Choosing moments to bound the energy of an acyclic C₁₄H₁₆ dication in the Hubbard model

The neutral parent is C₁₄H₁₆, with the SMILES [CH2]C(=C)C=CC(=C)C=CC(=C)C([CH2])=C. Its 14 carbons, numbered in that order, have one π orbital each, and the 13 bonds are 1–2–3, 4–5–6–7, 8–9–10–11, 12–13, 2–4, 6–8, 10–12 and 12–14. The Hamiltonian is H = −t Σ hᵢⱼ + U Σ nᵢ↑nᵢ↓, where hᵢⱼ = Σσ (c†ᵢσ cⱼσ + h.c.) hops along a bond. Here t = 1 and U = 1, so energies are in units of t.

E₀ is the lowest energy of this finite lattice model with 12 π electrons. Which of 10 families of constraints raise a lower bound on it most cheaply?

Bounds are rounded outwards (lower ones down, upper ones up). Unless stated otherwise, gaps and percentages come from the printed numbers.

The Hückel levels are ±2.136, ±1.962, ±1.663, ±1.111, ±0.662, ±0.390 and 0 (twice), so 12 free electrons close a shell below a gap of 0.390, at a total of −15.85. With the interaction, the best determinant found gives E₀ ≤ −13.1191, and a matrix-product state of bond dimension 200 gives E₀ ≤ −13.3935. Their difference, 0.2744, serves as the correlation energy.

A ground state makes the matrix ⟨A†B⟩ positive semidefinite for A, B in any list of operators, and has ⟨A†(Σnᵢ − 12)⟩ = 0, so the least ⟨H⟩ under these conditions is a lower bound. The first list has 1, cᵢσ, nᵢ, nᵢ↑nᵢ↓, cᵢ↑cᵢ↓, the spins Sᵢ and their adjoints. Averaging over spin rotations and the four permutations of the atoms that preserve H leaves 498 unknown moments, and the bound is −15.8476, which up to rounding is no better than dropping the interaction. No state has the optimal moments found. They make atom 2 empty, single and double with probabilities p₀ = 0.000, p₁ = 1.000 and p₂ = 0.000, for which Cauchy–Schwarz limits √(⟨h₁₂⟩² + ⟨h₂₃⟩² + ⟨h₂₄⟩²) to √(8p₁)(√p₀ + √p₂) = 0.00, yet they have √(1.291² + 1.291² + 0.808²) = 2.00.

At atom 2 the equations of motion are
  [c₂↑, H] = −c₁↑ − c₃↑ − c₄↑ + n₂↓c₂↑,
  [n₂↓c₂↑, H] = n₂↓c₂↑ − (n₂↓c₁↑ − S⁻₂c₁↓ + c†₁↓c₂↑c₂↓) − (n₂↓c₃↑ − S⁻₂c₃↓ + c†₃↓c₂↑c₂↓) − (n₂↓c₄↑ − S⁻₂c₄↓ + c†₄↓c₂↑c₂↓).
They suggest some of these 10 candidates, each taken together with adjoints, spin-rotated images and i ↔ j:
- Hubbard operators: nᵢ↓cᵢ↑ on the 14 atoms
- bond hops: c†ᵢσ cⱼσ′ on the 13 bonds
- bond pairs: cᵢσ cⱼσ′ on the 13 bonds
- spin-dressed electrons: Sᶻᵢcⱼ↑ + S⁻ᵢcⱼ↓ on the 13 bonds
- charge-dressed electrons: nᵢcⱼ↑ on the 13 bonds
- spin-3/2 operators: S⁺ᵢcⱼ↓ on the 13 bonds
- exchange operators: Sᵢ·Sⱼ on the 13 bonds
- distant charge dressings: nᵢcₖ↑ on the 16 pairs i, k two bonds apart
- distant pair dressings: c†ₖ↓cᵢ↑cᵢ↓ on the 16 pairs i, k two bonds apart
- two-site density matrices: ρ ⪰ 0 on the 13 bonds

Each round tries every candidate left. The table gives the share of the remaining gap that it closes, and in brackets the moments that it adds. Of those that close at least 2% and a third of the round's largest share, the best per added moment is kept. A row ends when its family is kept, and too large means over 3500 moments. We stop after six rounds. Figures for sets whose bounds aren't printed use unrounded values.

candidate | round 1 | round 2 | round 3 | round 4 | round 5 | round 6
Hubbard operators | 87% (202) | 80% (169)
bond hops | 70% (572) | 50% (550) | 11% (550) | 6% (510) | 1% (510) | 4% (470)
bond pairs | 36% (248) | 11% (226) | 0% (226) | 0.1% (212) | 0.1% (212) | 1% (198)
spin-dressed electrons | 0% (471) | 53% (438) | 64% (662)
charge-dressed electrons | 47% (471) | 27% (438) | 20% (662) | 15% (1018) | 11% (1018)
spin-3/2 operators | 0% (288) | 1% (266) | 0% (266) | 7% (172)
exchange operators | 0% (281) | 0% (281) | 0% (281) | 0% (281) | 0% (281) | 0% (255)
distant charge dressings | 0% (606) | 0.3% (606) | 16% (814) | 9% (1316) | 6% (1316) | too large
distant pair dressings | 6% (581) | 3% (581) | 11% (821) | 8% (1273) | 7% (1273) | too large
two-site density matrices | 42% (33)

round | added | moments | largest block | seconds for the kept set | E₀ ≥ | gap/correlation energy
1 | two-site density matrices | 531 | 24 | 0.6 | −14.8110 | 517%
2 | Hubbard operators | 700 | 24 | 0.8 | −13.6759 | 103%
3 | spin-dressed electrons | 1362 | 46 | 2.1 | −13.4945 | 37%
4 | spin-3/2 operators | 1534 | 46 | 3.5 | −13.4872 | 34%
5 | charge-dressed electrons | 2552 | 68 | 14 | −13.4765 | 30%
6 | bond hops | 3022 | 68 | 22 | −13.4732 | 29%

The spin-dressed electrons work together with the two-site density matrices: they raise the bound by under 0.001 in round 1, but by 0.750 in round 2. Once the Hubbard operators are in, the gain from spin-dressed electrons falls from 0.750 to 0.1814. Leaving one family out of the final set multiplies its gap by 1.03 (two-site density matrices), 3.0 (Hubbard operators), 2.3 (spin-dressed electrons), 1.00 (spin-3/2 operators), 1.17 (charge-dressed electrons) and 1.04 (bond hops).

Here are some uncertified moments of the optima found, beside the symmetry-averaged trial state's. Spin correlations are left out where the energy needn't fix them yet.

moment | round 1 | round 2 | round 6 | trial state
⟨n₁⟩ | 0.553 | 0.735 | 0.647 | 0.562
⟨n₂⟩ | 0.917 | 0.917 | 0.929 | 0.926
⟨n₄⟩ | 1.009 | 0.942 | 0.977 | 1.004
⟨n₅⟩ | 0.991 | 0.932 | 0.956 | 0.968
⟨n₆⟩ | 0.992 | 0.939 | 0.971 | 0.998
⟨n₁↑n₁↓⟩ | 0.014 | 0.046 | 0.049 | 0.043
⟨n₂↑n₂↓⟩ | 0.093 | 0.184 | 0.190 | 0.191
⟨n₄↑n₄↓⟩ | 0.089 | 0.146 | 0.185 | 0.209
⟨n₅↑n₅↓⟩ | 0.080 | 0.156 | 0.182 | 0.194
⟨n₆↑n₆↓⟩ | 0.068 | 0.183 | 0.201 | 0.217
⟨h₁₂⟩ | 1.212 | 1.248 | 1.249 | 1.261
⟨h₂₄⟩ | 1.004 | 0.858 | 0.837 | 0.810
⟨h₄₅⟩ | 1.501 | 1.530 | 1.575 | 1.625
⟨h₅₆⟩ | 1.019 | 0.906 | 0.895 | 0.843
⟨h₆₇⟩ | 1.354 | 1.388 | 1.426 | 1.543
⟨S₁·S₂⟩ | – | – | −0.173 | −0.170
⟨S₂·S₄⟩ | – | – | −0.081 | −0.072
⟨S₄·S₅⟩ | – | – | −0.306 | −0.317
⟨S₅·S₆⟩ | – | – | −0.101 | −0.081

The mean occupations per one-electron orbital, each rounded on its own, are:

level | round 1 | round 2 | round 6 | trial state
−2.136 | 1.997 | 1.992 | 1.989 | 1.988
−1.962 | 1.995 | 1.988 | 1.985 | 1.985
−1.663 | 1.988 | 1.982 | 1.980 | 1.981
−1.111 | 1.986 | 1.963 | 1.969 | 1.969
−0.662 | 1.984 | 1.875 | 1.939 | 1.954
−0.390 | 1.977 | 1.390 | 1.640 | 1.940
0.000 | 0.000 | 0.338 | 0.177 | 0.028
0.390 | 0.021 | 0.064 | 0.062 | 0.050
0.662 | 0.006 | 0.037 | 0.034 | 0.030
1.111 | 0.009 | 0.017 | 0.018 | 0.017
1.663 | 0.020 | 0.010 | 0.011 | 0.010
1.962 | 0.012 | 0.004 | 0.009 | 0.010
2.136 | 0.007 | 0.001 | 0.009 | 0.010

With the multipliers checked in interval arithmetic, the families kept give −13.4732 ≤ E₀ ≤ −13.3935. For other values of U, here is the bracket with the first list and Hubbard operators, and the share of it that one more family closes.

U | 2 | 4 | 8 | 16
E₀ ≤ | −11.456 | −9.096 | −7.018 | −5.631
E₀ ≥ | −12.446 | −10.907 | −9.492 | −8.511
bond hops | 10% | 11% | 10% | 5%
bond pairs | 0% | 0% | 0% | 0%
spin-dressed electrons | 49% | 50% | 56% | 58%
charge-dressed electrons | 18% | 20% | 28% | 42%
spin-3/2 operators | 0% | 0% | 0% | 0%
exchange operators | 0% | 0% | 0% | 0%
distant charge dressings | 11% | 10% | 9% | 10%
distant pair dressings | 12% | 7% | 4% | 2%
two-site density matrices | 11% | 18% | 39% | 63%